Temple and Lehmann bounds for a sum of two powers in the s wave

In the continuum in three dimensions, H = −∇² + V(r) (ħ = 1, mass ½), with V(r) = √r − 15/√r. Bound the lowest level E with ℓ = 0, using N-term polynomials in r times r e^(−2.5r) or in r² times r e^(−1.75r²) as reduced radial functions. Errors are relative to the kinetic energy.

Bounds are rounded outwards (lower ones down, upper ones up), and Temple's parameter ρ is rounded down. Errors and the gap come from the printed numbers.

Temple's bound, E ≥ ⟨H⟩ − σ²/(ρ − ⟨H⟩) with σ² = ⟨H²⟩ − ⟨H⟩², follows from (H − E)(H − ρ) ≥ 0. It needs a ρ above ⟨H⟩ and no higher than the rest of this sector's spectrum. Interval arithmetic shows V ≥ −5.981 − 8.02/r. That Coulomb potential, a constant plus −b/r with b = 8.02, adds −b²/(2n + 2)² to that constant for n nodes. It therefore has its second level at −5.981 − (8.02/4)² ≈ −10.001, so take ρ = −10.1. For reference, node counting gives −15.4540171 < E < −15.4540170, with a kinetic energy near 5.65. The tables give the N-term Ritz upper bound, that state's variance and Temple bound, and Lehmann's lower bound. Brackets give errors from the middle of the node count's interval.

For u = r e^(−2.5r), Hu/u = 5/r − 15/√r − 6.25 + √r. ⟨1/r⟩ = 5/2 = 2.5, ⟨1/√r⟩ = 3√5 √π/8 ≈ 1.48625 and ⟨√r⟩ = 3√5 √π/16 ≈ 0.743124, so ⟨H⟩ ≈ −15.3006. The square is 25/r² − 150/r^(3/2) + 162.5/r + 197.5/√r + 9.0625 − 12.5√r + r, so ⟨H²⟩ ≈ 312.500 − 743.124 + 406.250 + 293.534 + 9.063 − 9.289 + 0.600 ≈ 269.534 and σ² ≈ 35.43. Temple subtracts 35.43/5.201 ≈ 6.812.
With u normalized and ru added, the matrices of 1, H and H² are S ≈ [[1, 0.6], [0.6, 0.48]], H ≈ [[−15.3006, −9.37667], [−9.37667, −6.33463]] and G ≈ [[269.534, 123.644], [123.644, 105.182]]. From the unrounded entries, Ritz's equation is λ² + 20.2243λ + 75.0139 ≈ 0. Lehmann's bound, the best Temple bound in the span, is the root below ρ of det(G − ρH − λ(H − ρS)), here λ² − 59.1219λ − 1193.24 ≈ 0.
N | Ritz | its σ² | its Temple bound | Lehmann
1 | −15.30 (2.7%) | 35.43 | −22.12 (118%) | −22.12 (118%)
2 | −15.33 (2.2%) | 23.1 | −19.75 (76%) | −15.91 (8.1%)
3 | −15.434 (0.35%) | 5.89 | −16.54 (19%) | −15.69 (4.2%)
4 | −15.4518 (0.039%) | 1.77 | −15.79 (5.9%) | −15.552 (1.7%)
6 | −15.45380 (0.0038%) | 0.648 | −15.58 (2.2%) | −15.497 (0.76%)
8 | −15.453934 (0.0015%) | 0.396 | −15.528 (1.3%) | −15.480 (0.46%)
At N = 8 (60 ms), the Ritz state's innermost 1% of probability carries 99% of σ², and its outermost 1% carries under 1%. The node count's ρ = −8.48 would take Lehmann's bound to −15.4559 (0.033%).

For u = r e^(−1.75r²), Hu/u = −15/√r + 10.5 + √r − 12.25r². ⟨1/√r⟩ ≈ 1.39892, ⟨√r⟩ ≈ 0.758199 and ⟨r²⟩ = 3/7 ≈ 0.428571, so ⟨H⟩ ≈ −14.9756. The square is 225/r − 315/√r + 80.25 + 21√r + r + 367.5r^(3/2) − 257.25r² − 24.5r^(5/2) + 150.0625r⁴, so ⟨H²⟩ ≈ 474.98 − 440.66 + 80.25 + 15.92 + 0.60 + 183.61 − 110.25 − 9.29 + 45.94 ≈ 241.10 and σ² ≈ 16.83. Temple subtracts 16.83/4.876 ≈ 3.452.
Adding r²u gives S ≈ [[1, 0.428571], [0.428571, 0.306122]], H ≈ [[−14.9756, −6.36512], [−6.36512, −3.34128]] and G ≈ [[241.099, 99.6932], [99.6932, 48.4142]]. From the unrounded entries, Ritz's equation is λ² + 20.1703λ + 77.7706 ≈ 0. Lehmann's is λ² + 17.1548λ − 21.9157 ≈ 0.
N | Ritz | its σ² | its Temple bound | Lehmann
1 | −14.97 (8.6%) | 16.83 | −18.43 (53%) | −18.43 (53%)
2 | −14.977 (8.4%) | 17.04 | −18.48 (54%) | −18.35 (51%)
3 | −15.30 (2.7%) | 11.6 | −17.54 (37%) | −17.07 (29%)
4 | −15.32 (2.4%) | 11.1 | −17.45 (35%) | −17.07 (29%)
6 | −15.393 (1.1%) | 8.41 | −16.99 (27%) | −16.65 (21%)
8 | −15.418 (0.64%) | 6.79 | −16.70 (22%) | −16.44 (17%)
At N = 8 (90 ms), the Ritz state's innermost 1% of probability carries 66% of σ², and its outermost 1% carries 2%.

With ρ = −10.1, the tables give at best −15.480 ≤ E ≤ −15.453934, a gap of 0.46%.